Temple's bound for BeLi₂H₃¹²⁺ as a piece of the face-centred cubic lattice

Nuclei 1–6, of charges 4, 3, 1, 1, 3, 1, are fixed at (0,0,1), (0,1,0), (0,2,1), (1,1,1), (2,0,1) and (2,2,1), in units of 1/√2. An electron in ℝ³, at distances r₁, …, r₆ from them, has H = −½Δ − 4/r₁ − 3/r₂ − 1/r₃ − 1/r₄ − 3/r₅ − 1/r₆ in atomic units. We enclose its ground energy E from a trial function's mean ⟨H⟩ and variance σ².

Bounds are rounded outwards (lower ones down, upper ones up), and gaps come from the printed numbers. Each basis's ⟨H⟩ and Eckart's numerator are rounded up, and ρ and Eckart's denominator down.

The point group is C₁, and no two sites are equivalent. The distances, which the sums use unrounded, are
site | to 1 | to 2 | to 3 | to 4 | to 5 | to 6 | others' charge/distance, summed | ⟨H⟩ in its 1s orbital
1 | 0 | 1 | 1.41 | 1 | 1.41 | 2 | 7.33 | −15.3
2 | 1 | 0 | 1 | 1 | 1.73 | 1.73 | 8.31 | −12.7
3 | 1.41 | 1 | 0 | 1 | 2 | 1.41 | 9.04 | −7.87
4 | 1 | 1 | 1 | 0 | 1 | 1 | 12.0 | −9.25
5 | 1.41 | 1.73 | 2 | 1 | 0 | 1.41 | 6.77 | −11.3
6 | 2 | 1.73 | 1.41 | 1 | 1.41 | 0 | 7.56 | −7.13

If ρ is at most the next level, then ⟨(H−E)(H−ρ)⟩ ≥ 0, so E ≥ ⟨H⟩ − σ²/(ρ − ⟨H⟩) once ⟨H⟩ < ρ. Birman–Schwinger with N Sturmian shells on each of the 6 sites and a bounded tail certifies these floors under the first three levels:
N | lowest | second | third | time
2 | −24.6 | −20.1 | −20.1 | 20 ms
4 | −17.6 | −14.0 | −13.2 | 60 ms
6 | −16.3 | −13.0 | −12.0 | 0.3 s
8 | −15.90 | −12.69 | −11.78 | 1.8 s
So take ρ = −12.7.

As a first trial function u, add up
2e^(−1.5r₁²) + 10e^(−12r₁²);
e^(−1.5r₂²) + 2e^(−12r₂²);
e^(−1.5r₄²).
With T = −½Δ and V = T − H, normalized u has ⟨T⟩ = 5.63, ⟨V⟩ = 20.44, ‖Tu‖² = 124.3, 2⟨Tu,Vu⟩ = 404.7 and ⟨V²⟩ = 567.5. So ⟨H⟩ is in [−14.81, −14.80] and σ² = ‖Hu‖² − ⟨H⟩² ≈ 124.3 − 404.7 + 567.5 − 219.2, from unrounded integrals, is at most 67.9, which gives E ≥ −14.81 − 67.9/2.1 ≥ −47.2.

Now give each site Gaussians with exponents 0.3×2.5ʲ, j = 0–31 for s, 1–10 for p, 1–6 for d and 2–4 for f; the interval integrals take 14 s. Temple uses the Ritz vector, and Lehmann's bound is Temple's maximized over the basis, which grows in j or in angular momentum, whichever gives the smaller σ². The split is the percentage of σ² within 0.03 of a site, from 0.03 to 0.3, and beyond 0.3 (uncertified).
basis | size | ⟨H⟩ | σ² ≤ | split | Temple | Lehmann | its gap/(−E)
s, j≤3 | 24 | −14.68 | 53.8 | 34/54/12 | −41.9 | −33.8 | 122%
s, j≤6 | 42 | −15.47 | 47.5 | 82/15/3 | −32.7 | −25.6 | 65%
s, j≤10 | 66 | −15.49 | 10.9 | 86/3/11 | −19.4 | −18.7 | 21%
s, j≤15 | 96 | −15.499 | 2.39 | 42/10/48 | −16.36 | −16.30 | 5.1%
sp, j≤15 | 276 | −15.623 | 1.08 | 88/2/10 | −16.00 | −15.95 | 2.1%
sp, j≤20 | 306 | −15.6235 | 0.231 | 45/9/46 | −15.703 | −15.692 | 0.44%
spd, j≤20 | 486 | −15.6280 | 0.107 | 92/1/7 | −15.665 | −15.663 | 0.22%
spd, j≤25 | 516 | −15.62808 | 0.0185 | 56/7/37 | −15.6344 | −15.6337 | 0.036%
spd, j≤31 | 552 | −15.62808 | 0.00946 | 13/14/73 | −15.6314 | −15.6306 | 0.016%
spdf, j≤31 | 678 | −15.628239 | 0.00217 | 34/13/53 | −15.62899 | −15.62886 | 0.0040%
In the last row Temple's bound is 0.00217/2.93 ≈ 0.00074 under ⟨H⟩, and beats the Sturmian floor −15.90.

Raising the top exponent from 2.7×10⁷ to 2.7×10⁹ divides σ² by 5.8 and lifts Temple's bound by 0.031, while the unrounded ⟨H⟩ moves by less than 10⁻⁹. A missing cusp costs variance in proportion to (charge × ψ)² at the site. The best ψ has |ψ| = 4.2 at {1}, |ψ| = 0.78 at {2}, |ψ| = 0.057 at {3}, |ψ| = 0.25 at {4}, |ψ| = 0.13 at {5} and |ψ| = 0.0076 at {6}, which, counting every site, predicts shares of 98%, 2%, <1%, <1%, <1% and <1%; within 0.03 of the sites, the row spd, j≤20 has 98%, 2%, <1%, <1%, <1% and <1%. In the row s, j≤6, Lehmann's vector cuts Temple's error, measured from −15.628239, 1.7-fold although only 76% of it is the wanted state; 17% is the last row's second Ritz state, at −12.5.

Leaving out some of the 678 functions moves the two unrounded bounds as follows:
left out | ⟨H⟩ rises by | Lehmann falls by
j>10 | 0.00012 | 1.9
exponents up to 0.75 | 8.1×10⁻⁵ | 0.00041
p | 0.015 | 0.10
d | 0.0032 | 0.022
f | 0.00015 | 0.0017
those on {1} | 1.1 | 1.5
those on {2} | 0.031 | 0.030
those on {3} | 4.7×10⁻⁵ | 0.00086
those on {4} | 0.00099 | 0.014
those on {5} | 0.0011 | 0.0033
those on {6} | 2.3×10⁻⁶ | 3.0×10⁻⁵

The second level's floor from N = 2, −20.1, is under E itself and can't serve as ρ. With ρ = −14 from N = 4, Temple's last gap would be 0.0013 in place of 0.00074. Lehmann's method with two levels under ρ = −11.8 gives E ≥ −15.62871. Its floor for the second level, with the second Ritz value, puts that level in [−12.4938, −12.4924], which is [3.1344, 3.1364] above E. By Eckart's inequality, at most (⟨H⟩ − E)/(ρ − E) ≤ 0.00048/2.92 ≤ 0.00017 of the last Ritz vector's squared norm lies outside the true state. Altogether −15.62871 ≤ E ≤ −15.628239.